Stacking of close-packed layers, with J₁, J₂, J₃, J₄ and K

An infinite stack of close-packed layers has each layer in position A, B or C, unlike the one below. Let σᵢ = +1 if the step to layer i is A→B, B→C or C→A, and −1 otherwise. The energy is the sum over i of w = −J₁σᵢ₋₁σᵢ − J₂σᵢ₋₂σᵢ − J₃σᵢ₋₃σᵢ − J₄σᵢ₋₄σᵢ − Kσᵢ₋₃σᵢ₋₂σᵢ₋₁σᵢ. Bound the least energy per layer, E₀, over all sequences, for (J₁, J₂, J₃, J₄, K) = (−3, −3, −1, −1, −2), (2, −1, −1, 1, −1) and (−4, −4, −3, −2, 2).

Call a layer h if its two neighbours have the same position, and c otherwise. Then σ changes sign exactly at the h layers, so the letters fix every term. A sequence is a walk v → v′ on 8 states, the last three symbols, and w(x) is the cost of appending x. For any function u, u(v′) − u(v) telescopes, so E₀ ≥ min [w + u(v′) − u(v)] over all steps. Any cycle's mean cost is an upper bound, and the best u reaches the minimum mean cycle.

For (−3, −3, −1, −1, −2), no step is cheaper than appending h to ccc, so E₀ ≥ −3 − 3 − 1 − 1 − 2 = −10. Howard's policy iteration chooses one step p from each state, at first the cheapest. It keeps the best cycle, reroutes the states that miss it, and solves u(v) = w − (cycle mean) + u(v′) along p. The next round takes the steps of least w + u(v′). The table gives each round's p, after rerouting, and its u.

v | w(c) | w(h) | p₁ | u₁
ccc | 10 | −10 | h | −6
cch | 0 | 0 | c | 2
chc | 2 | −2 | h | 0
chh | 0 | 0 | c | 0
hcc | 8 | −8 | h | −4
hch | 2 | −2 | h | 0
hhc | 4 | −4 | h | −2
hhh | −2 | 2 | c | −2

Round 1: repeating (chh) = 9R gives E₀ ≤ −2. Take u = u₁. Then no excess Δ = w + u(v′) − u(v) + 2 is negative:

v | u | Δ(c) | Δ(h)
ccc | −6 | 12 | 0
cch | 2 | 0 | 0
chc | 0 | 0 | 0
chh | 0 | 0 | 0
hcc | −4 | 8 | 0
hch | 0 | 4 | 0
hhc | −2 | 4 | 0
hhh | −2 | 0 | 4

Δ vanishes along cch → chc → hcc → cch, which repeats (cch), the polytype 6H with layers ABCACB, so E₀ = (J₂ + 3J₃ + J₄ + K − J₁)/3 = −2. Other cycles, such as (chh) = 9R and (chhh) = 8H, have no excess either. In all, 8 steps on 7 states lie on such cycles. The largest eigenvalue of their adjacency matrix is the root 1.2207 of x⁴ − x − 1, whose logarithm, 0.199, is the residual entropy per layer. Now vary J₂ alone. As E₀ is concave, certificates at the crossings and limits (not shown) prove the whole table.

a ground state | E₀ | range
(ch) = 4H | 3 + J₂ | J₂ ≤ −6
(cch) = 6H | (J₂ − 3)/3 | −6 ≤ J₂ ≤ −3
(chhh) = 8H | −2 | −3 ≤ J₂ ≤ 1
(h) = 2H | −1 − J₂ | J₂ ≥ 1

For (2, −1, −1, 1, −1), no step is cheaper than appending c to chh, so E₀ ≥ −2 − 1 + 1 − 1 − 1 = −4.

v | w(c) | w(h) | p₁ | u₁
ccc | 0 | 0 | h | 2
cch | −2 | 2 | c | 0
chc | −2 | 2 | c | 0
chh | −4 | 4 | c | −4
hcc | 2 | −2 | h | 0
hch | −4 | 4 | c | −2
hhc | −4 | 4 | c | −2
hhh | −2 | 2 | c | −2

Round 1: repeating (cch) = 6H gives E₀ ≤ −2. Take u = u₁. Then no excess Δ = w + u(v′) − u(v) + 2 is negative:

v | u | Δ(c) | Δ(h)
ccc | 2 | 2 | 0
cch | 0 | 0 | 0
chc | 0 | 0 | 2
chh | −4 | 0 | 8
hcc | 0 | 6 | 0
hch | −2 | 0 | 4
hhc | −2 | 0 | 6
hhh | −2 | 0 | 4

Δ vanishes along cch → chc → hcc → cch, which repeats (cch), the polytype 6H with layers ABCACB, so E₀ = (J₂ + 3J₃ + J₄ + K − J₁)/3 = −2. Other cycles, such as (cchh) = 12R, have no excess either. In all, 6 steps on 5 states lie on such cycles. The largest eigenvalue of their adjacency matrix is the root 1.2207 of x⁴ − x − 1, whose logarithm, 0.199, is the residual entropy per layer. Now vary J₂ alone.

a ground state | E₀ | range
(ch) = 4H | J₂ | J₂ ≤ −5/2
(cch) = 6H | (J₂ − 5)/3 | −5/2 ≤ J₂ ≤ −1
(cchh) = 12R | −2 | −1 ≤ J₂ ≤ 1
(c) = 3C | −1 − J₂ | J₂ ≥ 1

For (−4, −4, −3, −2, 2), no step is cheaper than appending h to ccc, so E₀ ≥ −4 − 4 − 3 − 2 + 2 = −11.

v | w(c) | w(h) | p₁ | u₁
ccc | 11 | −11 | h | −10
cch | −7 | 7 | c | −3
chc | 5 | −5 | h | 0
chh | 7 | −7 | h | 0
hcc | 7 | −7 | h | −6
hch | −3 | 3 | c | 1
hhc | 9 | −9 | h | −4
hhh | 3 | −3 | c | 3

Round 1: repeating (hc) = 4H gives E₀ ≤ −4. Take u = u₁. Then no excess Δ = w + u(v′) − u(v) + 4 is negative:

v | u | Δ(c) | Δ(h)
ccc | −10 | 15 | 0
cch | −3 | 0 | 14
chc | 0 | 3 | 0
chh | 0 | 7 | 0
hcc | −6 | 7 | 0
hch | 1 | 0 | 6
hhc | −4 | 11 | 0
hhh | 3 | 0 | 1

Δ vanishes along hch → chc → hch, which repeats (ch), the polytype 4H with layers ABCB, so E₀ = J₂ − J₄ − K = −4. No other cycle ties. A cheapest fault, …(ch) cchch (ch)…, pays 3 on chc → hcc. Now vary J₃ alone.

a ground state | E₀ | range
(h) = 2H | J₃ | J₃ ≤ −4
(ch) = 4H | −4 | −4 ≤ J₃ ≤ 0
(chhh) = 8H | (−8 − J₃)/2 | 0 ≤ J₃ ≤ 8/3
(chh) = 9R | (−8 − 3J₃)/3 | J₃ ≥ 8/3